Closed-form bounds for a C₂₄H₁₆ hydrocarbon with five hexagons in the Hubbard model

The molecule is C₂₄H₁₆, with the SMILES C=C1C=CC=C2C1=CC1=CC=CC3=CC(C4=CC=CC=C4)=CC2=C31. Its 24 carbons, numbered in that order, have one π orbital each, and the 28 bonds are 1–2–…–21, 22–23–24, 2–7, 6–23, 9–24, 13–24, 15–22 and 16–21. The Hamiltonian is H = −t Σ hᵢⱼ + U Σ nᵢ↑nᵢ↓, where hᵢⱼ = Σσ (c†ᵢσ cⱼσ + h.c.) hops along a bond. Here t = 1 and U = 1, so energies are in units of t.

We bracket E₀, the lowest energy of this finite lattice model with 24 π electrons, from the bond graph and its spectrum. Working figures are rounded, while bounds come from interval arithmetic.

Bounds are rounded outwards (lower ones down, upper ones up), and working figures to the nearest. Gaps and percentages come from the printed bounds.

The graph is bipartite, with the 12 atoms 1, 3, 5, 7, 9, 11, 13, 15, 17, 19, 21 and 23 on one sublattice and 12 on the other, so by Lieb's theorem the ground state has spin 0. Its adjacency matrix A has no zero eigenvalues, and the eigenvalues are ±x, where y = x² solves y¹² − 28y¹¹ + 337y¹⁰ − … + 36 = 0. So x = 2.5561, 2.2265, 2.0800, 1.7557, 1.5580, 1.3905, 1.1886, 1 (twice), 0.8982, 0.6983 and 0.1787. Dropping the repulsion gives E₀ ≥ −2Σx ≥ −33.062.

At half filling the repulsion equals 0.5Σ(nᵢ − 1)². Give each atom all of its repulsion and half of each hop. Its d neighbours act as one orbital with hopping √d/2, so that star's lowest energy is 0.25 − √(0.0625 + d). With one of degree 1, 14 of degree 2 and nine of degree 3, E₀ ≥ −0.7808 − 14×1.1862 − 9×1.5000 = −30.8876.

Langer and Mattis's bound splits H − 6 by spin, into two copies of Tσ + 0.25Σsᵢ(nᵢσ − ½), where Tσ is one spin's hopping and sᵢ = 2nᵢ,−σ − 1 = ±1 is conserved. With s the diagonal matrix of those signs, each is at least −½tr√(A² + 0.0625 − 0.25(As + sA)). Changing sign on one sublattice reverses only the last term, so by concavity it can be dropped:
E₀ ≥ 6 − tr√(A² + 0.0625) ≈ 6 − 2(2.5683 + 2.2405 + 2.0950 + 1.7734 + 1.5779 + 1.4128 + 1.2146 + 2×1.0308 + 0.9323 + 0.7417 + 0.3073) = −27.8508, and the certified bound is E₀ ≥ −27.851.

From above, the free determinant has double occupancy 1/4 on each atom, so E₀ ≤ 6 − 2Σx ≤ −27.061.

The free determinant Φ can also be mixed with Σ(nᵢ↑ − ½)(nᵢ↓ − ½)Φ. Φ's bond orders pᵢⱼ = (sign A)ᵢⱼ run from 0.369 on 15–16 to 0.746 on 1–2. Before rounding, they have Σp⁴ = 4.049 over all pairs and Σp³ = 6.206 over bonds. By Wick's theorem the new state has norm² v = (24 + 2×4.049)/16 = 2.006, and lies (33.061 + 2×6.206)/(4v) = 5.667 above Φ. This two-state mixture has about −27.061 + 2.8335 − √(2.8335² + v), and gives E₀ ≤ −27.395.

With the two-state mixture, −27.851 ≤ E₀ ≤ −27.395, a gap of 1.7% of that state's binding energy from separate atoms. Redoing the closed-form constructions at other U gives:

U | E₀ ≥ | ≤ free determinant | ≤ two-state mixture | gap to the best of these
0.25 | −31.617 | −31.561 | −31.583 | 0.11%
0.5 | −30.275 | −30.061 | −30.148 | 0.42%
2 | −23.818 | −21.061 | −22.234 | 7.1%
3 | −20.628 | −15.061 | −17.335 | 19%
4 | −18.079 | −9.061 | −12.562 | 44%